Twelve spin-polarized electrons on Haldane's sphere at 2l = 22 with V₁ repulsion

N = 12 spin-polarized electrons share the 23 orbitals of one Landau level on a sphere, a finite shell with l = 11. That is one flux quantum above the value 2l = 2 N − 3 of the Moore–Read ν = 1/2 state. With n_m the number of pairs of angular momentum 2l − m (m odd), and Haldane's pseudopotentials V_m as coefficients,
H = n₁.
Bound the ground-state energy E.

Bounds are rounded outwards (lower ones down, upper ones up), and the certificate's constant down. Gaps come from the printed numbers, and the shares of the excess are rounded to sum to 100%.

The 11 numbers n_m ≥ 0 sum to 66. Spread evenly over the pair states they give 11.22, the mean energy of all 1,352,078 states. The occupations 10001111100000111110001 of the L_z orbitals give E ≤ 7.66. An unrestricted determinant (0.2 s) gives E ≤ 7.13. The best vector in 32,540 occupation states (2 s) gives E ≤ 5.43. Gaps to the best upper bound are given as shares of the 5.79 gained below that mean.

Minimizing ⟨H⟩ over mean n_m, under conditions that every state obeys, bounds E from below. The rank-k density multipole has the square G_k = 12 + 2 Σ R_k(m) n_m ≥ 0, where the 6j symbol in R_k(m) = 23(−1)^m{11 11 22−m; 11 11 k} makes it a polynomial in x = (22 − m)(23 − m)/264 − 1: R₁ = x, R₂ = (264 x² + x − 88)/175. The eleven holes form h_m = n_m − (1/23) w_m ≥ 0 pairs in a channel of w_m states, so n₁ ≥ 43/23, n₃ ≥ 39/23, n₅ ≥ 35/23 and so on.
The G_k with k ≤ 3 leave the bound at the trivial 0.
With G₁, …, G₄ alone, the minimum 0.88 has n₁ ≈ 0.884, n₃ ≈ 28.70, n₉ ≈ 10.16, n₁₁ ≈ 20.19 and n₂₁ ≈ 6.07, where R₄ ≈ −0.341, −0.220, 0.070, −0.283, 0.924 and G₁ = G₂ = G₃ = G₄ = 0. Dually, with rounded multipliers, every V_m ≥ 0.2583 + 0.7503 R₁ + 0.9178 R₂ + 0.7238 R₃ + 0.3031 R₄, and Σ R_k n_m ≥ −6, so E ≥ 66·0.2583 − 6·2.6950 ≥ 0.87.
With G₁, …, G₅ alone, the minimum 0.95 has n₁ ≈ 0.953, n₃ ≈ 28.51, n₉ ≈ 11.44, n₁₁ ≈ 18.48, n₁₉ ≈ 3.22 and n₂₁ ≈ 3.40, where R₅ ≈ −0.463, 0.173, −0.354, −0.114, −0.406, −0.886 and G₁ = G₂ = G₃ = G₄ = G₅ = 0. Dually, again with rounded multipliers, every V_m ≥ 0.2913 + 0.7842 R₁ + 0.9788 R₂ + 0.7906 R₃ + 0.3987 R₄ + 0.0943 R₅, so E ≥ 66·0.2913 − 6·3.0466 ≥ 0.94.
With G₁, …, G₁₀ alone, the minimum 1.14 has n₁ ≈ 1.14, n₃ ≈ 27.48, n₅ ≈ 1.78, n₉ ≈ 8.17, n₁₁ ≈ 21.38, n₁₉ ≈ 0.482 and n₂₁ ≈ 5.56, where R₁₀ ≈ −0.063, −0.349, 0.258, 0.254, −0.090, −0.386, 0.583 and G₁ = G₂ = G₃ = G₄ = G₉ = G₁₀ = 0.
Each row gives the bound, and the multipole that its minimum violates most, both from unrounded n_m.
conditions | E ≥ | gap | worst multipole | time
G_k, k ≤ 3 | 0.00 | 94% | G₄ = −20 | <1 ms
G_k, k ≤ 4 | 0.88 | 79% | G₁₁ = −18 | 1 ms
G_k, k ≤ 5 | 0.95 | 77% | G₁₁ = −11 | 2 ms
G_k, k ≤ 6 | 0.95 | 77% | G₁₁ = −11 | 3 ms
G_k, k ≤ 8 | 0.95 | 77% | G₁₁ = −11 | 3 ms
G_k, k ≤ 10 | 1.14 | 74% | G₁₁ = −17 | 4 ms
G_k, k ≤ 12 | 2.14 | 57% | G₁₃ = −3.6 | 4 ms
G_k, k ≤ 16 | 2.27 | 55% | all ≥ 0 | 6 ms
all G_k, holes | 2.28 | 54% | all ≥ 0 | 9 ms

A rounded certificate for the full linear program subtracts
0.3641 G₁ + 0.3705 G₂ + 0.2287 G₃ + 0.0757 G₄ + 0.036 G₉ + 0.1005 G₁₀ + 0.1527 G₁₁ + 0.1172 G₁₂ + 0.034 G₁₃ + 0.0175 h₁₅
from H, leaving the constant −17.7414 and pair energies ≥ 0.3032. So E ≥ 66·0.3032 − 17.7414 ≥ 2.26. The best trial state's excess of 3.17 over that sits, by unrounded values, in G₃ (20%), G₁₁ (14%), G₄ (13%), G₁₂ (13%), G₂ (13%) and G₁₀ (11%), with the other 16% in smaller terms. The unrounded certificate, which isn't printed, proves the stronger 2.28.

For cubic O, O†O + OO† has no three-body part, so it constrains the n_m too. Its positivity for O = a†a†a† (T1: 29 blocks up to 4×4, 40 ms) gives 3.76 (gap 29%). Adding O = a†a†a (T2: 33 blocks up to 11×11, 0.2 s) gives 4.83 (gap 10%). In all, 4.83 ≤ E ≤ 5.43, with the lower bound from the run with T2, whose own certificate isn't printed.

The mean n_m for m ≤ 19 at each optimum, and the structure factor from all the unrounded n_m (uncertified):
m | x | spread evenly | linear program | + T1, T2 | best trial
1 | 0.75 | 11.22 | 2.28 | 4.83 | 5.43
3 | 0.44 | 10.17 | 22.82 | 16.77 | 15.84
5 | 0.16 | 9.13 | 6.50 | 8.93 | 8.76
7 | −0.09 | 8.09 | 1.74 | 5.52 | 6.27
9 | −0.31 | 7.04 | 9.31 | 7.14 | 7.61
11 | −0.50 | 6.00 | 8.39 | 7.93 | 7.58
13 | −0.66 | 4.96 | 8.78 | 5.78 | 5.42
15 | −0.79 | 3.91 | 0.65 | 3.77 | 3.46
17 | −0.89 | 2.87 | 1.95 | 2.48 | 2.52
19 | −0.95 | 1.83 | 1.21 | 1.87 | 2.03
G_k/12 for k = 1, …, 12, linear program: 0, 0, 0, 0, 1.13, 2.92, 0.96, 0.73, 0, 0, 0, 0.
+ T1, T2: 0.00, 0.08, 0.19, 0.34, 1.18, 1.67, 0.91, 0.60, 0.40, 0.25, 0.18, 0.25.
Best trial: 0.03, 0.09, 0.23, 0.47, 0.99, 1.56, 0.90, 0.59, 0.41, 0.28, 0.24, 0.29.

With the same H and other fluxes:
2l | E ≥ | E ≤
20 | 6.56 | 7.31
21 | 5.66 | 6.03
22 | 4.83 | 5.43
23 | 4.04 | 4.39
The cusp E(21) + E(23) − 2E(22) lies between −1.16 and 0.76, which leaves its sign open.